Order of two Bloch levels at R in a simple cubic lattice with space group Pn3̄m

A particle in the infinite continuum has H = −∇² + V, with

V = −0.1 C₁ + 0.3 C₂
C₁ = cos(x + y) − cos(x − y) + cyclic
C₂ = cos x cos y cos z

Lengths are in units of a/2π and energies of (2πħ/a)²/2m, for a cube of side a. Reciprocal vectors G = (h, j, l) have integer entries, and |G|² = h² + j² + l².

At Bloch vector k = (1/2, 1/2, 1/2), sector A is even under (x, y, z) → (−z + π, y, −x + π) and (x + π, −y, z + π), and odd under (−x, y + π, z + π). Sector B is even under (−y + π, −x + π, z), (z, y, x) and (x + π, y + π, −z). Bound their lowest levels, E_A and E_B, and Δ = E_B − E_A. “+ cyclic” adds the two images, under x → y → z → x, of all the terms before it in its sum.

Bounds and percentage ranges are rounded outwards (lower limits down, upper ones up), and each term in a sum's upper bound is rounded up. Percentages, and bounds on Δ for this V, come from the printed numbers.

Term by term V ≥ −(0.1×6 + 0.3×1) = −0.9, and subdividing the cell proves V ≥ v = −0.301.

Sector A has symmetrized waves of kinetic energy 0.75, 2.75, 2.75, …, of which six are needed.

function | kinetic energy t | mean square
f₁ = cos(x/2 + y/2) cos(z/2) + sin(x/2 − y/2) sin(z/2) | 0.75 | 1/2
f₂ = sin(3x/2 + y/2) sin(z/2) − cos(3x/2 − y/2) cos(z/2) − cos(x/2 + y/2) cos(3z/2) + sin(x/2 − y/2) sin(3z/2) | 2.75 | 1
f₃ = sin(x/2 + 3y/2) sin(z/2) + cos(x/2 − 3y/2) cos(z/2) | 2.75 | 1/2
f₄ = cos(3x/2 + 3y/2) cos(z/2) − sin(3x/2 − 3y/2) sin(z/2) − sin(x/2 + 3y/2) sin(3z/2) + cos(x/2 − 3y/2) cos(3z/2) | 4.75 | 1
f₅ = sin(3x/2 + y/2) sin(3z/2) + cos(3x/2 − y/2) cos(3z/2) | 4.75 | 1/2
f₆ = cos(3x/2 + 3y/2) cos(3z/2) + sin(3x/2 − 3y/2) sin(3z/2) | 6.75 | 1/2

C₁f₁ = (1/2) f₁ − f₃ + (1/2) f₄ − (1/2) f₅
C₂f₁ = (1/8) f₁ − (1/8) f₂ + (1/8) f₃ + (1/8) f₄ + (1/8) f₅ + (1/8) f₆
Vf₁ = −0.0125 f₁ − 0.0375 f₂ + 0.1375 f₃ − 0.0125 f₄ + 0.0875 f₅ + 0.0375 f₆

So f₁ has energy θ = 0.75 − 0.0125 = 0.7375, and squared couplings (after normalization) w₂ = 0.0375²×2 = 0.0028125, w₃ = 0.1375² = 121/6400, w₄ = 0.0125²×2 = 0.0003125, w₅ = 0.0875² = 49/6400 and w₆ = 0.0375² = 9/6400. W = V − v is nonnegative with mean 0.2885 in f₁, so Cauchy–Schwarz gives W ≥ |Wf₁⟩⟨Wf₁|/⟨f₁, Wf₁⟩ (Aronszajn). This rank-one term lifts the lowest level of −∇² + v from 0.449 to at least E, for any E between that and the next level, 2.449, at which Σ w/(t + v − E) ≤ 0.2885²/(E − 0.449) − 0.2885. At E = 0.723 the left side is (139/6400)/1.726 + (51/6400)/3.726 + (9/6400)/5.726 ≤ 0.0126 + 0.0022 + 0.0003 = 0.0151 and the right is at least 0.0152, so E_A ≥ 0.723. V averages 0.05 in f₃, so f₁ + u f₃ has energy (0.7375 + 0.275 u + 2.8 u²)/(1 + u²), and u = −0.066 gives E_A ≤ 0.729.

Sector B starts at t = 0.75, 2.75, 4.75, …, of which four are needed.

function | t | mean square
g₁ = sin(x/2 + y/2) sin(z/2) + cos(x/2 − y/2) cos(z/2) | 0.75 | 1/2
g₂ = cos(3x/2 + y/2 + z/2) + cos(3x/2 + y/2 − z/2) + cos(3x/2 − y/2 + z/2) − cos(3x/2 − y/2 − z/2) + cyclic | 2.75 | 6
g₃ = cos(3x/2 + 3y/2 + z/2) − cos(3x/2 + 3y/2 − z/2) + cos(3x/2 − 3y/2 + z/2) + cos(3x/2 − 3y/2 − z/2) + cyclic | 4.75 | 6
g₄ = sin(3x/2 + 3y/2) sin(3z/2) + cos(3x/2 − 3y/2) cos(3z/2) | 6.75 | 1/2

C₁g₁ = −(3/2) g₁ + (1/2) g₂ − (1/4) g₃
C₂g₁ = (1/8) g₁ + (1/16) g₂ + (1/16) g₃ + (1/8) g₄
Vg₁ = 0.1875 g₁ − 0.03125 g₂ + 0.04375 g₃ + 0.0375 g₄

Here θ = 0.75 + 0.1875 = 0.9375, and w₂ = 0.03125²×12 = 3/256, w₃ = 0.04375²×12 = 147/6400 and w₄ = 0.0375² = 9/6400. Now W has mean 0.4885, and E = 0.923 lies between 0.449 and 2.449. The sum is (3/256)/1.526 + (147/6400)/3.526 + (9/6400)/5.526 ≤ 0.0077 + 0.0066 + 0.0003 = 0.0146, against 0.4885²/0.474 − 0.4885 ≥ 0.0149, so E_B ≥ 0.923. V averages 0.225 in g₂, so g₁ + u g₂ has energy (0.9375 − 0.75 u + 35.7 u²)/(1 + 12 u²), and u = 0.015 gives E_B ≤ 0.932.

So far 0.194 ≤ Δ ≤ 0.209, which already puts A lower. Now let P project on a sector's n functions of least kinetic energy, listed above or not. Ritz's upper bound ignores the rest. Schur's lower bound keeps the couplings to them, but lowers V to −0.301 among them. Aronszajn's lowers W = V + 0.301 ≥ 0 to WP(PWP)⁻¹PW, and also bounds the second level, which Temple's inequality needs.

sector | n | Ritz (upper) | Schur | Aronszajn | Temple | (upper − best lower)/splitting | time
A | 1 | 0.738 | 0.722 | 0.723 | 0.719 | 7.5% | 5 ms
A | 3 | 0.7270 | 0.7248 | 0.7248 | 0.7228 | 1.1% | 5 ms
A | 8 | 0.724980 | 0.724967 | 0.724967 | 0.724930 | 0.0065% | 5 ms
A | 22 | 0.72496789 | 0.72496787 | 0.72496787 | 0.72496784 | 1.0×10⁻⁵% | 5 ms
B | 1 | 0.938 | 0.923 | 0.923 | 0.914 | 7.5% | 8 ms
B | 3 | 0.92618 | 0.92583 | 0.92583 | 0.92524 | 0.17% | 6 ms
B | 7 | 0.9258589 | 0.9258573 | 0.9258574 | 0.9258500 | 0.00075% | 7 ms

Hence 0.20088951 ≤ Δ ≤ 0.20089103, and A is lower. Among all the levels at this k (uncertified), E_A is shared by bands 4 to 6 and E_B is band 8.

First-order perturbation theory gives Δ = 0.2. Second order gives 0.7375 − (139/6400)/2 − (51/6400)/4 − (9/6400)/6 ≈ 0.7244141 for A, which is provably too low, by about 0.28% of |Δ|. For B it gives 0.9375 − (3/256)/2 − (147/6400)/4 − (9/6400)/6 ≈ 0.9256641, which is provably too low, by 0.096% to 0.097% of |Δ|.

By Hellmann–Feynman, ⟨C⟩ is a level's slope in that term's amplitude. The means in the converged states are uncertified, and the last column is proved.

term | mean in f₁ | in state A | in g₁ | in state B | Δ without the term
C₁ | 1/2 | 0.65 | −3/2 | −1.26 | [−0.000001, 0.000001]
C₂ | 1/8 | 0.09 | 1/8 | 0.13 | [0.190, 0.191]